A Schur complement for Rydberg atoms with blockade on a star with three arms

The bonds ⟨ij⟩ are 1–2, 1–3, 1–4. Each atom is 0 or 1 (excited, at energy δ), and bonded atoms are never both excited. Each allowed flip has amplitude −g. Enclose the lowest eigenvalue E₀ for
  (a) g = 1; δ = −3
  (b) g = 3; δ = 1
  (c) g = 1; δ = 2 on site 1 and −4 elsewhere

Bounds, including intermediate ones, are rounded outwards (lower ones down, upper ones up). Percentages come from the rounded numbers as printed.

(a) No off-diagonal element is positive, so by Perron–Frobenius some ground state is nonnegative and has every symmetry. Up to the site permutations (2 3 4) and (2 3), the amplitudes (with their weights) are ψ₁ on 0000 (1), ψ₂ on 1000 (1), ψ₃ on 0100 (3), ψ₄ on 0110 (3), ψ₅ on 0111 (1). The weight w counts the configurations that share an amplitude. H is symmetric for the squared norm Σ wψ², and ⟨H⟩ = Σ wψ(Hψ)/Σ wψ². On the amplitudes, H acts as
  (Hψ)₁ = −ψ₂ − 3ψ₃
  (Hψ)₂ = −ψ₁ − 3ψ₂
  (Hψ)₃ = −ψ₁ − 3ψ₃ − 2ψ₄
  (Hψ)₄ = −2ψ₃ − 6ψ₄ − ψ₅
  (Hψ)₅ = −3ψ₄ − 9ψ₅

Single out ψ₅, which has the lowest diagonal entry. Call its index a, and write Hₐₖ for the coefficient of ψₖ in (Hψ)ₐ. The block Q of the other amplitudes has no positive off-diagonal element. So for any positive vector u, it exceeds the diagonal matrix of the ratios dₖ = (Qu)ₖ/uₖ by a sum of squares. Eliminating those amplitudes then proves H ≥ E, if E is below every dₖ and Σₖ HₐₖHₖₐ/(dₖ − E) ≤ Hₐₐ − E. With u = (1, …, 1) the ratios are −4, −4, −6, −8, and E = −10.31 passes:
  3/(−8 + 10.31) ≤ 1.2988 ≤ −9 + 10.31 = 1.31.

With u = (1, 1, 1, 2) the ratios are −4, −4, −8, −7, and E = −10 passes:
  3/(−7 + 10) ≤ 1.0000 ≤ −9 + 10 = 1.

For an upper bound, ψ = (1, 0, 3, 9, 29) has Hψ = (−9, −1, −28, −89, −288) and ⟨H⟩ = (−9 − 252 − 2403 − 8352)/(1 + 27 + 243 + 841) = −1377/139 ≤ −9.9064. Second-order perturbation theory, Hₐₐ − Σₖ HₐₖHₖₐ/(Hₖₖ − Hₐₐ), gives −9 − 1 = −10, within the bounds.

Hence −10 ≤ E₀ ≤ −9.9064, a gap of 10% of the trial energy's depth below the best unsymmetrized configuration (at −9). Numerically (uncertified) E₀ ≈ −9.9084, so the lower bound has 98% of the slack.

(b) Now
  (Hψ)₁ = −3ψ₂ − 9ψ₃
  (Hψ)₂ = −3ψ₁ + ψ₂
  (Hψ)₃ = −3ψ₁ + ψ₃ − 6ψ₄
  (Hψ)₄ = −6ψ₃ + 2ψ₄ − 3ψ₅
  (Hψ)₅ = −9ψ₄ + 3ψ₅

Single out ψ₁. With u = (1, …, 1) the ratios are 1, −5, −7, −6, and E = −8.55 passes:
  9/(1 + 8.55) + 27/(−5 + 8.55) ≤ 8.5481 ≤ 8.55.

With u = (3, 7, 6, 5) the ratios are 1, −29/7, −15/2, −39/5, and E = −8 passes:
  9/(1 + 8) + 27/(−29/7 + 8) ≤ 8.0000 ≤ 8.

For an upper bound, ψ = (8, 3, 6, 5, 4) has Hψ = (−63, −21, −48, −38, −33) and ⟨H⟩ = (−504 − 63 − 864 − 570 − 132)/(64 + 9 + 108 + 75 + 16) = −2133/272 ≤ −7.8419. Second-order perturbation theory gives −9 − 27 = −36, provably too low.

Hence −8 ≤ E₀ ≤ −7.8419, a gap of 2.0% of the trial energy's depth below the best unsymmetrized configuration (at 0). Numerically E₀ ≈ −7.8466, so the lower bound has 97% of the slack.

(c) Now
  (Hψ)₁ = −ψ₂ − 3ψ₃
  (Hψ)₂ = −ψ₁ + 2ψ₂
  (Hψ)₃ = −ψ₁ − 4ψ₃ − 2ψ₄
  (Hψ)₄ = −2ψ₃ − 8ψ₄ − ψ₅
  (Hψ)₅ = −3ψ₄ − 12ψ₅

Single out ψ₅. With u = (1, …, 1) the ratios are −4, 1, −7, −10, and E = −13 passes:
  3/(−10 + 13) ≤ 1.0000 ≤ −12 + 13 = 1.

With u = (1, 1, 1, 3) the ratios are −4, 1, −11, −26/3, and E = −12.74 passes:
  3/(−26/3 + 12.74) ≤ 0.7365 ≤ −12 + 12.74 = 0.74.

For an upper bound, ψ = (0, 0, 1, 4, 17) has Hψ = (−3, 0, −12, −51, −216) and ⟨H⟩ = (−36 − 612 − 3672)/(3 + 48 + 289) = −216/17 ≤ −12.7058. Second-order perturbation theory gives −12 − 3/4 = −12.75, provably too low.

Hence −12.74 ≤ E₀ ≤ −12.7058, a gap of 4.8% of the trial energy's depth below the best unsymmetrized configuration (at −12). Numerically E₀ ≈ −12.7082, so the lower bound has 93% of the slack.